¹⁶N in the p1/2–s1/2–d5/2 shell model with a contact force

¹⁶N is modelled as one proton and three neutrons outside an inert ¹²C core, in the finite basis of the orbits 0p1/2, 1s1/2 and 0d5/2 at ε = 0, 3.1 and 3.9 MeV. They interact only through the contact force −C b³ δ(r₁ − r₂), for oscillator orbitals of length b, with C = 70 MeV for pairs of isospin 0 and 50 MeV for isospin 1. Bound the ground-state energy E, the lowest of 186 levels.

Bounds are rounded outwards (lower ones down, upper ones up). Gaps come from the printed numbers.

Diagonal elements of the interaction V, in MeV:
p1/2–p1/2, J = 0, 1: −1.32, −1.85
p1/2–s1/2, J = 0, 1: −2.04, −1.36 (T = 0) and 0, −0.49 (T = 1)
p1/2–d5/2, J = 2, 3: −2.59, −1.48 (T = 0) and 0, −0.79 (T = 1)
s1/2–s1/2, J = 0, 1: −2.03, −2.85
s1/2–d5/2, J = 2, 3: −0.56, −1.39 (T = 0) and −0.60, 0 (T = 1)
d5/2–d5/2, J = 0…5: −2.50, −1.90, −0.57, −1.07, −0.24, −1.67
Between J = 0 pairs in p1/2, s1/2, d5/2, V ≈ [−1.32, −0.73, −1.60; −0.73, −2.03, −0.86; −1.60, −0.86, −2.50].

Average over all determinants of protons (p1/2)¹, neutrons (p1/2)² (s1/2)¹. Pair counts times means of the unrounded V, isospin 0 then 1, are 1.5·(−1.852) + 1.5·(−1.323) for p1/2–p1/2 and 0.5·(−1.528) + 2.5·(−0.364) for p1/2–s1/2. With Σε = 3.1, this centroid gives E ≤ −3.33.

H is the sum over 6 pairs of V + (ε₁ + ε₂)/3, whose lowest eigenvalues, with their (J, T), are at least −2.783 (0⁺, 1), −2.488 (1⁺, 0), −1.293 (2⁻, 0) and −1.004 (0⁻, 0). So E ≥ 6·(−2.783) ≥ −16.70. By Yang's bound one pair state holds at most 4·18/(2·20) = 9/5 pairs, so filling the multiplets gives E ≥ (27/5)·(−2.783) + (3/5)·(−2.488) ≥ −16.53.

Minimizing ⟨H⟩ over two-body density matrices that obey necessary conditions gives a lower bound. Coupled to good angular momentum, the matrix has 30 entries, with ⟨T²⟩ ≥ 2. D, Q and G require ⟨O†O⟩ ≥ 0 for O = aa, a†a† and a†a, and T1 and T2 require ⟨O†O + OO†⟩ ≥ 0 for a†a†a† and a†a†a, in blocks labelled by the rank, parity and isospin of O. Where a row's optimum clearly violates a block not yet imposed, one is named. The last row gives up isospin averaging, to fix exactly Z = 1 valence proton.
conditions | blocks, largest size | E ≥ | gap | violated eigenvalue | time
D | 16, 3 | −16.70 | 293% | G(1⁺, 0): −1.2 | 20 ms
DQ | 32, 3 | −16.55 | 289% | G(1⁺, 0): −0.98 | 30 ms
DG | 36, 3 | −8.09 | 88% | T2(1/2⁺, 1/2): −0.055 | 40 ms
DQG | 52, 3 | −8.09 | 88% | T2(1/2⁺, 1/2): −0.055 | 50 ms
+T1 | 75, 8 | −8.09 | 88% | T2(1/2⁺, 1/2): −0.055 | 90 ms
+T2 | 102, 24 | −7.63 | 77% | – | 0.2 s
+sharp Z | 110, 48 | −5.17 | 18% | – | 1 s
From above, Hartree–Fock (0.1 s) gives −3.35 and diagonalization in the better parity sector (90 states, 20 ms) gives −4.40. So −5.17 ≤ E ≤ −4.40 MeV, with the lower bound from the +sharp Z row, whose own certificate isn't printed. Gaps to that upper bound are shares of 4.20 MeV, the depth of V's lowest eigenvalue.

In the trial state, the DQG certificate's squares make up its gap of 3.69 MeV (G 96%, D 4%). Of its 20 G blocks, these matter most. Listed, from unrounded values, are the lowest eigenvalue at the DQ optimum, the MeV lost if the block is dropped, its squares' value in the trial state, and the main transitions in its leading square.
block | eigenvalue | loss | value | transitions
(1⁺, 0) | −0.98 | 2.8 | 2.80 | 89% d5/2→d5/2, 9% s1/2→s1/2
(3⁻, 0) | −0.42 | 0.88 | 0.19 | 92% d5/2→p1/2, 8% p1/2→d5/2
(1⁻, 0) | −0.54 | 0.64 | 0.08 | 89% s1/2→p1/2, 11% p1/2→s1/2
(2⁻, 0) | −0.42 | 0.64 | 0.13 | 98% d5/2→p1/2
(3⁺, 0) | −0.26 | 0.10 | 0.05 | 95% d5/2→d5/2, 4% d5/2→s1/2
(0⁻, 0) | −0.52 | 0.061 | 0.05 | 100% s1/2→p1/2
(2⁺, 0) | −0.26 | 0.025 | 0.21 | 76% d5/2→s1/2, 24% s1/2→d5/2

The orbits' occupations (uncertified), and the number of pairs in the fullest J = 0 isotriplet, with I the total spin:
optimum | p1/2 | s1/2 | d5/2 | pairs | ⟨I²⟩
DQ | 2.03 | 0.65 | 1.32 | 5.93 | −27.0
DQG | 2.80 | 0.59 | 0.61 | 2.14 | 0.0
+T1 | 2.80 | 0.59 | 0.61 | 2.14 | 0.0
+T2 | 2.94 | 0.54 | 0.52 | 2.16 | 0.01
Hartree–Fock | 3.00 | 1.00 | 0 | 1.50 | 1.0
diagonalization | 2.71 | 1.11 | 0.18 | 1.35 | 0

The lowest level of each of these spins, with the same H, has these two lower bounds and upper bound:
I | DQG | +T2, proton number fixed exactly | E ≤
0 | −8.09 | −4.86 | −4.40
1 | −7.87 | −5.07 | −4.04
2 | −7.38 | −4.65 | −3.88
3 | −6.36 | −3.79 | −3.55
4 | −4.60 | −2.20 | 0.38
5 | −2.33 | 0.03 | 0.99
6 | 0.59 | 2.80 | 5.84
These figures can't order I = 1 or 2 against I = 0. Above the I = 0 level, I = 3 lies at 0.61 to 1.31, I = 4 lies at 2.20 to 5.24 and I = 5 lies at 4.43 to 5.85 MeV, and I = 6 lies above it too.